Three lower bounds compared for a hindered plane rotor

(a) A plane rotor has H = −d²/dθ² + V with V = (1/2) cos 2θ − (1/4) cos 4θ, on 2π-periodic functions and in units of its rotational constant. E₀ is its lowest energy among states odd in θ. Bound E₀ by a solvable potential, by a factorization and by Temple's inequality.
(b) As in (a), with V = (1/2) cos 2θ − (1/2) cos 4θ.

Bounds are rounded outwards (lower ones down, upper ones up), and energy variances are rounded up. Gaps, percentages and ratios of misses come from the rounded numbers as printed.

(a) Writing ψ = f(θ) sin θ turns H into −∇² + V on f, where ∇²f = f″ + 2f′ cot θ, with weight sin²θ, and V gains the constant 1. With c = cos θ ∈ [−1, 1] and the constant 1 included, V = −2c⁴ + 3c² + 1/4.

Without V, level n is n(n + 2). Since
  V − 1/4 = 3c² − 2c⁴ = c²(3 − 2c²) ≥ 0
min–max gives E₀ ≥ 1/4.

For real W(θ), integrating ‖f′ + Wf‖² by parts gives H = A†A + U, with A = d/dθ + W and U = V + div W − W², where div W = W′ + 2W cot θ. As A†A ≥ 0, E₀ ≥ inf U, and a number lies under U if the difference can be written with no negative term. With W = ac sin θ, U = (a² − 2)c⁴ + (−a² + 4a + 3)c² + 1/4 − a, and inf U is largest near a = −0.250. For W = −(c/4) sin θ,
  div W = 1/4 − c² and W² = c²/16 − c⁴/16
  U = −31c⁴/16 + 31c²/16 + 1/2
  U − 1/2 = 31c²/16 − 31c⁴/16 = (31/16)c²(1 − c²) ≥ 0
so E₀ ≥ 1/2 = 0.5.

Let E₁ be the next level in this sector. Without V, level n is n(n + 2). Since
  V − 1/4 = 3c² − 2c⁴ = c²(3 − 2c²) ≥ 0
min–max gives E₁ ≥ 3 + 1/4. If E₁ ≥ ρ, then (H − E₀)(H − ρ) ≥ 0, so a state of mean energy η < ρ and variance σ² gives Temple's bounds η − σ²/(ρ − η) ≤ E₀ ≤ η.

For f = 1 − c²/5, (H − 1)f = 2c⁶/5 − 13c⁴/5 + 31c²/20 − 7/20. Averaging over the normalized measure, ⟨cⁿ⁺²⟩/⟨cⁿ⟩ = (n + 1)/(n + 4) and odd moments vanish, so ⟨c²⟩ = 1/4, ⟨c⁴⟩ = 1/8, ⟨c⁶⟩ = 5/64, ⟨c⁸⟩ = 7/128, ⟨c¹⁰⟩ = 21/512 and ⟨c¹²⟩ = 33/1024. Then
  ‖f‖² = ⟨c⁴/25 − 2c²/5 + 1⟩ = 1/200 − 1/10 + 1 = 181/200
  (f, (H − 1)f) = ⟨−2c⁸/25 + 23c⁶/25 − 291c⁴/100 + 81c²/50 − 7/20⟩ = −7/1600 + 23/320 − 291/800 + 81/200 − 7/20 = −193/800
  ‖(H − 1)f‖² = ⟨4c¹²/25 − 52c¹⁰/25 + 8c⁸ − 417c⁶/50 + 1689c⁴/400 − 217c²/200 + 49/400⟩ = 33/6400 − 273/3200 + 7/16 − 417/640 + 1689/3200 − 217/800 + 49/400 = 543/6400
so η = 1 + (−193/800)/(181/200) = 531/724 and σ² = (543/6400)/(181/200) − (193/724)² < 0.0227. Thus E₀ ≥ 531/724 − 0.0227/(13/4 − 531/724) > 0.7244.

So 0.7244 ≤ E₀ ≤ 0.7335, a gap of 0.61% of the height above the bottom of the well (1.48). Numerically (uncertified) E₀ ≈ 0.73222. On the same scale the lower bounds 0.2500, 0.5000 and 0.7244 miss it by 33%, 16% and 0.53%, and the upper by 0.086%. Here Temple's inequality comes 0.23222/0.00782 ≈ 30 times closer than the factorization.

(b) With c = cos θ ∈ [−1, 1] and the constant 1 included, V = 5c² − 4c⁴.

Without V, level n is n(n + 2). Since
  V = 5c² − 4c⁴ = c²(5 − 4c²) ≥ 0
min–max gives E₀ ≥ 0.

With W = (bc³ + ac) sin θ, U = b²c⁸ + (2ab − b²)c⁶ + (a² − 2ab + 6b − 4)c⁴ + (−a² + 4a − 3b + 5)c² − a, and inf U is largest near a = −0.718 and b = 0.619. For W = (5c³/8 − 29c/40) sin θ,
  div W = 15c⁴/4 − 191c²/40 + 29/40 and W² = −25c⁸/64 + 83c⁶/64 − 2291c⁴/1600 + 841c²/1600
  U = 25c⁸/64 − 83c⁶/64 + 1891c⁴/1600 − 481c²/1600 + 29/40
  U − 7/10 = (1 − c²)[(c² − 1/5)²(37/60 − 25c²/64) + (2/15)(c² − 1/20)²] ≥ 0
so E₀ ≥ 7/10 = 0.7.

Without V, level n is n(n + 2). Since
  V = 5c² − 4c⁴ = c²(5 − 4c²) ≥ 0
min–max gives E₁ ≥ 3.

For f = 1 − c²/4, (H − 1)f = c⁶ − 21c⁴/4 + 13c²/4 − 1/2. Averaging over the normalized measure, ⟨cⁿ⁺²⟩/⟨cⁿ⟩ = (n + 1)/(n + 4) and odd moments vanish, so ⟨c²⟩ = 1/4, ⟨c⁴⟩ = 1/8, ⟨c⁶⟩ = 5/64, ⟨c⁸⟩ = 7/128, ⟨c¹⁰⟩ = 21/512 and ⟨c¹²⟩ = 33/1024. Then
  ‖f‖² = ⟨c⁴/16 − c²/2 + 1⟩ = 1/128 − 1/8 + 1 = 113/128
  (f, (H − 1)f) = ⟨−c⁸/4 + 37c⁶/16 − 97c⁴/16 + 27c²/8 − 1/2⟩ = −7/512 + 185/1024 − 97/128 + 27/32 − 1/2 = −253/1024
  ‖(H − 1)f‖² = ⟨c¹² − 21c¹⁰/2 + 545c⁸/16 − 281c⁶/8 + 253c⁴/16 − 13c²/4 + 1/4⟩ = 33/1024 − 441/1024 + 3815/2048 − 1405/512 + 253/128 − 13/16 + 1/4 = 275/2048
so η = 1 + (−253/1024)/(113/128) = 651/904 and σ² = (275/2048)/(113/128) − (253/904)² < 0.0738. Thus E₀ ≥ 651/904 − 0.0738/(3 − 651/904) > 0.6877.

So 0.7000 ≤ E₀ ≤ 0.7202, a gap of 1.2% of the height above the bottom of the well (1.72). Numerically (uncertified) E₀ ≈ 0.71692. On the same scale the lower bounds 0.0000, 0.7000 and 0.6877 miss it by 42%, 0.98% and 1.7%, and the upper by 0.19%. Here the factorization comes 0.02922/0.01692 ≈ 1.7 times closer than Temple's inequality.